Magnetization steps of spins 5/2 on a ring of 5 with one edge capped

All 6 sites have spin s = 5/2. H = Σ J Sᵢ·Sⱼ over 7 bonds:
J = 1 on 1–2, 1–5, 1–6, 2–3, 2–6, 3–4, 4–5
Bound the lowest energy E(S) of each total spin. With M the total Sᶻ, which M are provably the ground state's in H − hM?

Bounds on E(S) are rounded outwards (lower ones down, upper ones up), and the largest ε is rounded up. Gaps, steps and percentages come from the printed numbers.

The polarized state has E(15) = 7×6.25 = 43.75. A magnon Σ uᵢS⁻ᵢ lowers this by ε if εuᵢ = Σⱼ J sⱼ(uᵢ − uⱼ). Here Σⱼ J sⱼ is 7.5 on {1,2} and 5 on {3,4,5,6}, which leads to ε(ε − 5/2)(ε − 15/2)(ε − 10)(ε² − 15ε + 175/4) = 0. The largest ε is the top root of ε² − 15ε + 175/4, just under 11.0356. With each spin split into 2s spins 1/2, magnons are bosons whose hard cores and SᶻSᶻ repulsion (J > 0) only raise the energy, so E(15 − k) ≥ 43.75 − 11.0356k, and ε is the saturation field.

For S = 4, split H − 2.1M into solvable pieces, whose minima add up to a lower bound. S(A) sums the spins on the sites A, and a ⊗ b → c gives the sizes of two spins and of their sum. M′ is a piece's own M:
  0.6 S₁·S₅ − 0.6M′ is least at 5/2 ⊗ 5/2 → 0: 0.6×(−8.75) − 0.6×0 = −5.25; likewise S₂·S₃
  0.3 S₃·S₄ − 0.6M′ is least at 5/2 ⊗ 5/2 → 1: 0.3×(−7.75) − 0.6×1 = −2.925; likewise S₄·S₅
  0.4 S₃·S(2,4) is least at 5/2 ⊗ 5 → 5/2: 0.4×(−15) = −6; likewise S₅·S(1,4)
  0.3 S₄·S(3,5) − 0.9M′ is least at 5/2 ⊗ 5 → 5/2: 0.3×(−15) − 0.9×(5/2) = −6.75
  0.5 S(1,2,6)² − 1.5M′ is least at spin 1/2: 0.5×0.75 − 1.5×(1/2) = −0.375
Bonds in several pieces get their full J: 0.6 + 0.4 = 1 on 1–5; 0.4 + 2×0.3 = 1 on 3–4 (and bonds equivalent by symmetry). The pieces' fields total 1.5 + 0.6 = 2.1 on 1, 2; 0.9 + 2×0.6 = 2.1 on 3, 4, 5; 1.5 on 6. The field missing on single spins costs at most 0.6×(5/2) = 1.5. Subtract the squares' s(s+1) terms, 13.125. The sum is −2×5.25 − 2×2.925 − 2×6 − 6.75 − 0.375 − 1.5 − 13.125 = −50.1, so at M = S, E(S) ≥ −50.1 + 2.1S.

A moment bound minimizes ⟨H⟩ requiring only ⟨O†O⟩ ≥ 0 for spin polynomials O of a given degree (at degree 3, scalars and vectors on connected sites), and that S² acts as S(S+1) in the moments used. From degree 2 it also uses two facts about a sector's lowest state: ⟨[H, Sᵢ·Sⱼ×Sₖ]⟩ = 0, and ⟨[O, [H, O]]⟩ ≥ 0 for O = Σ c Sᵢ·Sⱼ. At S = 4 the sizes are 9 (<0.1 s), 75 (<0.1 s) and 247 (0.1 s) moments. Certified bounds on E(S), with the pieces retuned for each S:
S | multiplets | magnons ≥ | pieces ≥ | degree 1 ≥ | degree 2 ≥ | degree 3 ≥ | trial ≤
14 | 5 | 32.714 | 31.250 | 24.178 | 32.652 | 32.714 | 32.715
13 | 15 | 21.678 | 19.750 | 14.774 | 22.544 | 22.682 | 22.689
12 | 35 | 10.643 | 10.250 | 6.070 | 13.354 | 13.590 | 13.644
11 | 70 | −0.393 | 0.750 | −1.937 | 4.980 | 5.323 | 5.522
10 | 126 | −11.428 | −7.750 | −9.252 | −2.633 | −2.207 | −1.805
9 | 204 | −22.464 | −15.250 | −15.878 | −9.504 | −9.033 | −8.553
8 | 300 | −33.500 | −22.387 | −21.822 | −15.639 | −15.159 | −14.660
7 | 405 | −44.535 | −28.250 | −27.088 | −21.041 | −20.583 | −20.076
6 | 505 | −55.571 | −33.750 | −31.682 | −25.721 | −25.309 | −24.856
5 | 581 | −66.606 | −38.250 | −35.609 | −29.693 | −29.339 | −29.007
4 | 609 | −77.642 | −41.660 | −38.873 | −32.971 | −32.681 | −32.457
3 | 575 | −88.678 | −42.750 | −41.479 | −35.571 | −35.340 | −35.169
2 | 475 | −99.713 | −42.750 | −43.430 | −37.502 | −37.322 | −37.170
1 | 315 | −110.749 | −42.750 | −44.660 | −38.711 | −38.558 | −38.541
0 | 111 | −121.784 | −42.750 | −43.751 | −38.645 | −38.526 | −38.520

Relative to the spectrum's width, about 43.75 + 38.541 = 82.291, the worst gaps to the trial energies are 101% for magnons (at S = 0), 11% for pieces (at S = 5), 10% for degree 1 (at S = 14), 1.2% for degree 2 (at S = 8) and 0.62% for degree 3 (at S = 7).

M = S is lowest wherever its trial energy − hS is below the lower bound − hS′ of every other spin S′. That proves these steps below saturation:
  M = 1 between h = 0 and −37.322 + 38.541 = 1.219
  M = 2 between h = −37.17 + 38.558 = 1.388 and −35.34 + 37.17 = 1.83
  M = 3 between h = −35.169 + 37.322 = 2.153 and −32.681 + 35.169 = 2.488
  M = 4 between h = −32.457 + 35.34 = 2.883 and −29.339 + 32.457 = 3.118
  M = 5 between h = −29.007 + 32.681 = 3.674 and −25.309 + 29.007 = 3.698
  M = 11 between h = 5.522 + 2.207 = 7.729 and 13.59 − 5.522 = 8.068
  M = 12 between h = 13.644 − 5.323 = 8.321 and 22.682 − 13.644 = 9.038
  M = 13 between h = 22.689 − 13.59 = 9.099 and 32.714 − 22.689 = 10.025
  M = 14 between h = 32.715 − 22.682 = 10.033 and 43.75 − 32.715 = 11.035
The widest of these, at 1/15 of the full M, spans 11% of the saturation field. With the upper and lower bounds swapped, the same test shows that S = 0 is never lowest at any h ≥ 0. The table leaves M = 6, 7, 8, 9 and 10 undecided.